Two electrons in a cavity of radius 1: a lower bound from the local energy, built term by term

Electrons 1 and 2 move around a fixed centre. Their distances from it are a and b, and from each other u, and ∇ acts on the coordinates of both. A hard wall confines them to a ≤ 1 and b ≤ 1. E is the ground-state energy. In atomic units
  H = −∇²/2 + V, with V = 1/u.
A large variational calculation gives E ≈ 11.59084 (computed). The task is to prove a lower bound without a basis set.

The configurations are |a − b| ≤ u ≤ a + b, with a ≤ 1 and b ≤ 1. The cosines of the triangle's angles at 1, 2 and the centre are c₁ = (a² + u² − b²)/(2au), c₂ = (b² + u² − a²)/(2bu) and c = (a² + b² − u²)/(2ab). The lowest state is unique and has no nodes, so it is a function of a, b and u that is symmetric in a and b. With Δ = ∇²,
  |∇a|² = 1, |∇b|² = 1, |∇u|² = 2, ∇a·∇b = 0, ∇a·∇u = c₁, ∇b·∇u = c₂, Δa = 2/a, Δb = 2/b, Δu = 4/u.

The local energy of φ = exp(−S) is
  W = Hφ/φ = V + ΔS/2 − |∇S|²/2.
For any state ψ of this form, integration by parts gives ⟨ψ|H − W|ψ⟩ = ∫|∇ψ − ψ∇φ/φ|²/2 ≥ 0, so E ≥ inf W (Barta's inequality). Here S must be finite inside the region. It may have cusps, but no kink across a surface, which would add a delta function to W. W is concave in the coefficients of S, so optimizing them is a convex problem with one constraint for each configuration, and only a few constraints are active. Adding a multiple of f to S changes W at the rate Δf/2 − ∇S·∇f. It can raise the best bound by at most its coefficient times the sum of these rates, weighted by the active constraints' Lagrange multipliers. Limits are for ε → 0⁺. Where W diverges, the constraint is that its leading coefficient is not negative, and the rates are those of that coefficient. The rates use the printed coefficients. Multipliers and optimized values are only computed. The multipliers add up to 1, apart from those where W diverges, and negligible ones are left out. “Proved” means that W ≥ the bound, with its denominators cleared, was verified rigorously for all configurations by Bernstein subdivision. Proved bounds are rounded down, and the gaps and their percentages come from the bounds and E as printed.

Start with S = αu + β(ln(1 − a²) + ln(1 − b²)), for which
  W = (2α + 1)/u − α² − 3β/(1 − a²) + 2αβac₁/(1 − a²) − 2(β² + β)a²/(1 − a²)² − 3β/(1 − b²) + 2αβbc₂/(1 − b²) − 2(β² + β)b²/(1 − b²)².
With β = −1 and α = 0.3, E ≥ 8.4 is proved, which leaves a gap of 3.2 to the computed E.
At the optimum, the active constraints are:
  (1) a = 0.4, b = 0.4, u = 0.8 (in line on opposite sides of the centre): multiplier 1
  (2) a = 1 − ε, b = 1 − ε, u = ε (electrons 1 and 2 together, both at the wall): ε²W → −β² − β, multiplier 5.7
Constraint (1) lies on a = b, u = 2b, where
  W = (2α + 1)/(2b) − 6β/(1 − b²) − 4βb²/(1 − b²)² − (α − 2βb/(1 − b²))².

Each new term comes from a scan of simple ones, with constants sized from the variational wave function. Every candidate in turn is added, with all the coefficients roughly optimized, and one is picked by how much of the gap it closes, with a penalty for a long Δf. The other candidates shown are sampled afterwards, favouring those that gain, but leaving out any that beat it or nearly tie. Pairs of the candidates shown are tried too, though some may be skipped. A pair is kept only if it looks clearly better than those tried that include the term picked and have no tiny coefficient. The search also tries dropping a term that it added earlier, or changing any constant in it. These tries are reported only when they are adopted.

Round 1. About 120 candidates are tried for a term γf, including these:
  f = abu/(5 + a + b + u)². It makes εW → γ/144 at a = 0.5 + ε, b = ε, u = 0.5, so γ ≥ 0.
  f = (b − u)²/(0.2 + a) + (a − u)²/(0.2 + b). It makes εW → −10γ/7 at a = 0.5 + ε, b = ε, u = 0.5, so γ ≤ 0.
  f = a² + b², Δf = 12.
  f = (b − u)²/(0.5 + a) + (a − u)²/(0.5 + b). It makes εW → −γ at a = 0.5 + ε, b = ε, u = 0.5, so γ ≤ 0.
  f = au/(3 + a + u)² + bu/(3 + b + u)². It makes εW → 2γ/49 at a = 0.5 + ε, b = ε, u = 0.5, so γ ≥ 0.
With all the coefficients optimized again:
  f | rates at (1), (2) | weighted sum | best γ | bound
  abu/(5 + a + b + u)² | 0.023, 0 | 0.023 | 55 | 9.7
  (b − u)²/(0.2 + a) + (a − u)²/(0.2 + b) | −4.1, 0 | −4.1 | −0.14 | 8.9
  a² + b² | 4.0, 0 | 4 | 0.69 | 11.2
  (b − u)²/(0.5 + a) + (a − u)²/(0.5 + b) | −2.0, 0 | −2 | −0.21 | 8.8
  au/(3 + a + u)² + bu/(3 + b + u)² | 0.085, 0 | 0.085 | 13 | 9.3
Keep a² + b², so that S = αu + β(ln(1 − a²) + ln(1 − b²)) + γ(a² + b²).
With γ = 0.7, β = −1 and α = −0.2, E ≥ 11.14 is proved, which leaves a gap of 0.45.
At the optimum, the active constraints are:
  (1) a = 0.594, b = 0.594, u = 0.72 (75° apart as seen from the centre): multiplier 1
  (2) a = 1 − ε, b = 1 − ε, u = ε (electrons 1 and 2 together, both at the wall): ε²W → −β² − β, multiplier 3.4
Constraint (1) lies on a = b, where
  W = −α²(4b² − u²)/(4b²) + (2α + 1)/u + 6γ − 6β/(1 − b²) − 4βb²/(1 − b²)² − (0.5αu/b + 2γb − 2βb/(1 − b²))².

Round 2. About 120 candidates are tried for a term δf, including these:
  f = ab/(a + b + u), Δf = 2a/(b(a + b + u)) + 2b/(a(a + b + u)) − 2a(2 + c₂)/(a + b + u)² − 4ab/(u(a + b + u)²) − 2b(2 + c₁)/(a + b + u)² + 4ab(2 + c₁ + c₂)/(a + b + u)³. It makes εW → δ/2 at a = 0.5 + ε, b = ε, u = 0.5, so δ ≥ 0.
  f = u², Δf = 12.
  f = au/(a + u) + bu/(b + u). It makes εW → δ at a = 0.5 + ε, b = ε, u = 0.5, so δ ≥ 0.
  f = ln(1 + u), Δf = 4/(u(1 + u)) − 2/(1 + u)².
  f = (a² − b²)²/(2 + u), Δf = 8a²/(2 + u) + 8b²/(2 + u) − 4(a² − b²)²/(u(2 + u)²) − 8ac₁(a² − b²)/(2 + u)² + 8bc₂(a² − b²)/(2 + u)² + 4(a² − b²)²/(2 + u)³.
  f = 1/(3 + a + b), Δf = −2/(a(3 + a + b)²) − 2/(b(3 + a + b)²) + 4/(3 + a + b)³. It makes εW → −4δ/49 at a = 0.5 + ε, b = ε, u = 0.5, so δ ≤ 0.
  f = b²/(3 + a + u) + a²/(3 + b + u). It makes εW → −δ/49 at a = 0.5 + ε, b = ε, u = 0.5, so δ ≤ 0.
With all the coefficients optimized again:
  f | rates at (1), (2) | weighted sum | best δ | bound
  ab/(a + b + u) | −0.56, 0 | −0.56 | no gain (meaning under about 1% of what is left to gain)
  u² | 1.9, 0 | 1.9 | 0.087 | 11.32
  au/(a + u) + bu/(b + u) | −1.2, 0 | −1.2 | no gain
  ln(1 + u) | −0.37, 0 | −0.37 | −0.52 | 11.34
  (a² − b²)²/(2 + u) | 1.0, 0 | 1 | 0.15 | 11.32
  1/(3 + a + b) | 0.13, 0 | 0.13 | no gain
  b²/(3 + a + u) + a²/(3 + b + u) | −0.017, 0 | −0.017 | −1.1 | 11.18
Keep ln(1 + u), so that S = αu + β(ln(1 − a²) + ln(1 − b²)) + γ(a² + b²) + δ ln(1 + u).
With δ = −0.52, γ = 0.7, β = −1 and α = 0.05, E ≥ 11.32 is proved, which leaves a gap of 0.27.
At the optimum, the active constraints are:
  (1) a = 0.57, b = 0.57, u = 1.14 (in line on opposite sides of the centre): multiplier 0.53
  (2) a = 0.62, b = 0.62, u = 0.44 (42° apart as seen from the centre): multiplier 0.47
  (3) a = 1 − ε, b = 1 − ε, u = ε (electrons 1 and 2 together, both at the wall): ε²W → −β² − β, multiplier 3.4

Round 3. About 110 candidates are tried for a term ηf, including these:
  f = (b − u)²/(0.2 + a) + (a − u)²/(0.2 + b). It makes εW → −10η/7 at a = 0.5 + ε, b = ε, u = 0.5, so η ≤ 0.
  f = ln(3 + a² + b² + u²), Δf = 4(18 + 5a² + 5b² + 2u²)/(3 + a² + b² + u²)².
  f = (b − u)²/(0.5 + a) + (a − u)²/(0.5 + b). It makes εW → −η at a = 0.5 + ε, b = ε, u = 0.5, so η ≤ 0.
  f = (a² − b²)²/(1 + u), Δf = 8a²/(1 + u) + 8b²/(1 + u) − 4(a² − b²)²/(u(1 + u)²) − 8ac₁(a² − b²)/(1 + u)² + 8bc₂(a² − b²)/(1 + u)² + 4(a² − b²)²/(1 + u)³.
  f = (a − b)²/(2 + u)², Δf = 4(a − b)/(a(2 + u)²) − 4(a − b)/(b(2 + u)²) + 4/(2 + u)² − 8(a − b)²/(u(2 + u)³) + 8(a − b)(c₂ − c₁)/(2 + u)³ + 12(a − b)²/(2 + u)⁴. It makes εW → −4η/25 at a = 0.5 + ε, b = ε, u = 0.5, so η ≤ 0.
  f = au/(5 + a + b + u) + bu/(5 + a + b + u). It makes εW → 11η/144 at a = 0.5 + ε, b = ε, u = 0.5, so η ≥ 0.
With all the coefficients optimized again:
  f | rates at (1), (2), (3) | weighted sum | best η | bound
  (b − u)²/(0.2 + a) + (a − u)²/(0.2 + b) | −6.0, 2.4, 0 | −2.1 | −0.0044 | 11.344
  ln(3 + a² + b² + u²) | −1.2, 0.78, 0 | −0.27 | −0.33 | 11.392
  (b − u)²/(0.5 + a) + (a − u)²/(0.5 + b) | −4.2, 1.6, 0 | −1.5 | −0.0060 | 11.344
  (a² − b²)²/(1 + u) | 1.2, 2.1, 0 | 1.6 | 0.097 | 11.496
  (a − b)²/(2 + u)² | 0.20, 0.34, 0 | 0.27 | no gain
  au/(5 + a + b + u) + bu/(5 + a + b + u) | −0.387, 0.431, 0 | −0.0025 | no gain
Keep (a² − b²)²/(1 + u), so that S = αu + β(ln(1 − a²) + ln(1 − b²)) + γ(a² + b²) + δ ln(1 + u) + η(a² − b²)²/(1 + u).
With η = 0.097, δ = −0.53, γ = 0.71, β = −1 and α = 0.041, E ≥ 11.495 is proved, which leaves a gap of 0.096.
At the optimum, the active constraints are:
  (1) a = 0.71, b = 0.2, u = 0.91 (in line on opposite sides of the centre): multiplier 0.59
  (2) a = 0.63, b = 0.63, u = 0.34 (31° apart as seen from the centre): multiplier 0.3
  (3) a = 0.58, b = 0.58, u = 1.16 (in line on opposite sides of the centre): multiplier 0.11
  (4) a = 1 − ε, b = 1 − ε, u = ε (electrons 1 and 2 together, both at the wall): ε²W → −β² − β, multiplier 2.6

Round 4. About 110 candidates are tried for a term ζf, including these:
  f = a²u² + b²u², Δf = 12a² + 12b² + 12u² + 8auc₁ + 8buc₂.
  f = au/(a + u) + bu/(b + u). It makes εW → ζ at a = 0.5 + ε, b = ε, u = 0.5, so ζ ≥ 0.
  f = ln(0.2 + u²), Δf = 12/(0.2 + u²) − 8u²/(0.2 + u²)².
  f = ln(1 + a²) + ln(1 + b²), Δf = 6/(1 + a²) − 4a²/(1 + a²)² + 6/(1 + b²) − 4b²/(1 + b²)².
  f = a²u + b²u, Δf = 4a²/u + 4b²/u + 12u + 4ac₁ + 4bc₂.
  f = (a − b)²/(3 + a + b)³, Δf = 4(a − b)/(a(3 + a + b)³) − 4(a − b)/(b(3 + a + b)³) + 4/(3 + a + b)³ − 6(a − b)²/(a(3 + a + b)⁴) − 6(a − b)²/(b(3 + a + b)⁴) + 24(a − b)²/(3 + a + b)⁵. It makes εW → −68ζ/2401 at a = 0.5 + ε, b = ε, u = 0.5, so ζ ≤ 0.
With all the coefficients optimized again:
  f | rates at (1), (2), (3), (4) | weighted sum | best ζ | bound
  a²u² + b²u² | 3.0, 4.6, 2.7, 0 | 3.4 | 0.011 | 11.522
  au/(a + u) + bu/(b + u) | 1.4, 2.1, −1.5, 0 | 1.3 | 0.011 | 11.503
  ln(0.2 + u²) | −4.62, 12.4, −5.48, 0 | 0.39 | 0.0033 | 11.497
  ln(1 + a²) + ln(1 + b²) | 0.70, −1.7, −0.37, 0 | −0.14 | −0.093 | 11.505
  a²u + b²u | 1.3, 4.2, 0.88, 0 | 2.1 | 0.030 | 11.532
  (a − b)²/(3 + a + b)³ | −0.088, 0.026, 0.028, 0 | −0.041 | −0.90 | 11.504
Keep a²u + b²u, so that S = αu + β(ln(1 − a²) + ln(1 − b²)) + γ(a² + b²) + δ ln(1 + u) + η(a² − b²)²/(1 + u) + ζ(a²u + b²u).
With ζ = 0.03, η = 0.1, δ = −0.5, γ = 0.696, β = −1 and α = 0.006, E ≥ 11.529 is proved, which leaves a gap of 0.062.
At the optimum, the active constraints are:
  (1) a = 0.695, b = 0.069, u = 0.626 (in line on the same side of the centre): multiplier 0.44
  (2) a = 0.534, b = 0.534, u = 0.424 (47° apart as seen from the centre): multiplier 0.34
  (3) a = 0.71, b = 0.71, u = 1.42 (in line on opposite sides of the centre): multiplier 0.22
  (4) a = 1 − ε, b = 1 − ε, u = ε (electrons 1 and 2 together, both at the wall): ε²W → −β² − β, multiplier 2.6

Round 5. About 110 candidates are tried for a term κf, including these:
  f = ln(2 + a² + b²), Δf = 12/(2 + a² + b²) − 4a²/(2 + a² + b²)² − 4b²/(2 + a² + b²)².
  f = 1/(2 + a + b + u), Δf = −2/(a(2 + a + b + u)²) − 2/(b(2 + a + b + u)²) − 4/(u(2 + a + b + u)²) + 4(2 + c₁ + c₂)/(2 + a + b + u)³. It makes εW → −κ/9 at a = 0.5 + ε, b = ε, u = 0.5, so κ ≤ 0.
  f = 1/(5 + a + b + u), Δf = −2/(a(5 + a + b + u)²) − 2/(b(5 + a + b + u)²) − 4/(u(5 + a + b + u)²) + 4(2 + c₁ + c₂)/(5 + a + b + u)³. It makes εW → −κ/36 at a = 0.5 + ε, b = ε, u = 0.5, so κ ≤ 0.
  f = (a² − b²)², Δf = 8a² + 8b².
  f = ln(0.5 + a² + b² + u²), Δf = 16(3 + 5a² + 5b² + 2u²)/(1 + 2a² + 2b² + 2u²)².
With all the coefficients optimized again:
  f | rates at (1), (2), (3), (4) | weighted sum | best κ | bound
  ln(2 + a² + b²) | 0.29, 0.40, −1.8, 0 | −0.13 | −0.23 | 11.551
  1/(2 + a + b + u) | −0.96, −0.12, 0.53, 0 | −0.35 | no gain
  1/(5 + a + b + u) | −0.28, −0.053, 0.19, 0 | −0.099 | −0.031 | 11.533
  (a² − b²)² | −2.6, 2.3, 4.0, 0 | 0.52 | 0.0093 | 11.535
  ln(0.5 + a² + b² + u²) | 0.32, 3.6, −7.1, 0 | −0.20 | −0.0094 | 11.534
Keep ln(2 + a² + b²), so that S = αu + β(ln(1 − a²) + ln(1 − b²)) + γ(a² + b²) + δ ln(1 + u) + η(a² − b²)²/(1 + u) + ζ(a²u + b²u) + κ ln(2 + a² + b²).
With κ = −0.23, ζ = 0.013, η = 0.097, δ = −0.507, γ = 0.797, β = −1 and α = 0.022, E ≥ 11.55 is proved, which leaves a gap of 0.041.

In all, S = 0.022u − (ln(1 − a²) + ln(1 − b²)) + 0.797(a² + b²) − 0.507 ln(1 + u) + 0.097(a² − b²)²/(1 + u) + 0.013(a²u + b²u) − 0.23 ln(2 + a² + b²)
gives E ≥ 11.55. The gap is 1.3% of the first one. Optimized, all the terms give 11.551, and leaving out one that was added earlier would give:
  without a² + b²: 11.35
  without ln(1 + u): 11.432
  without (a² − b²)²/(1 + u): 11.413
  without a²u + b²u: 11.533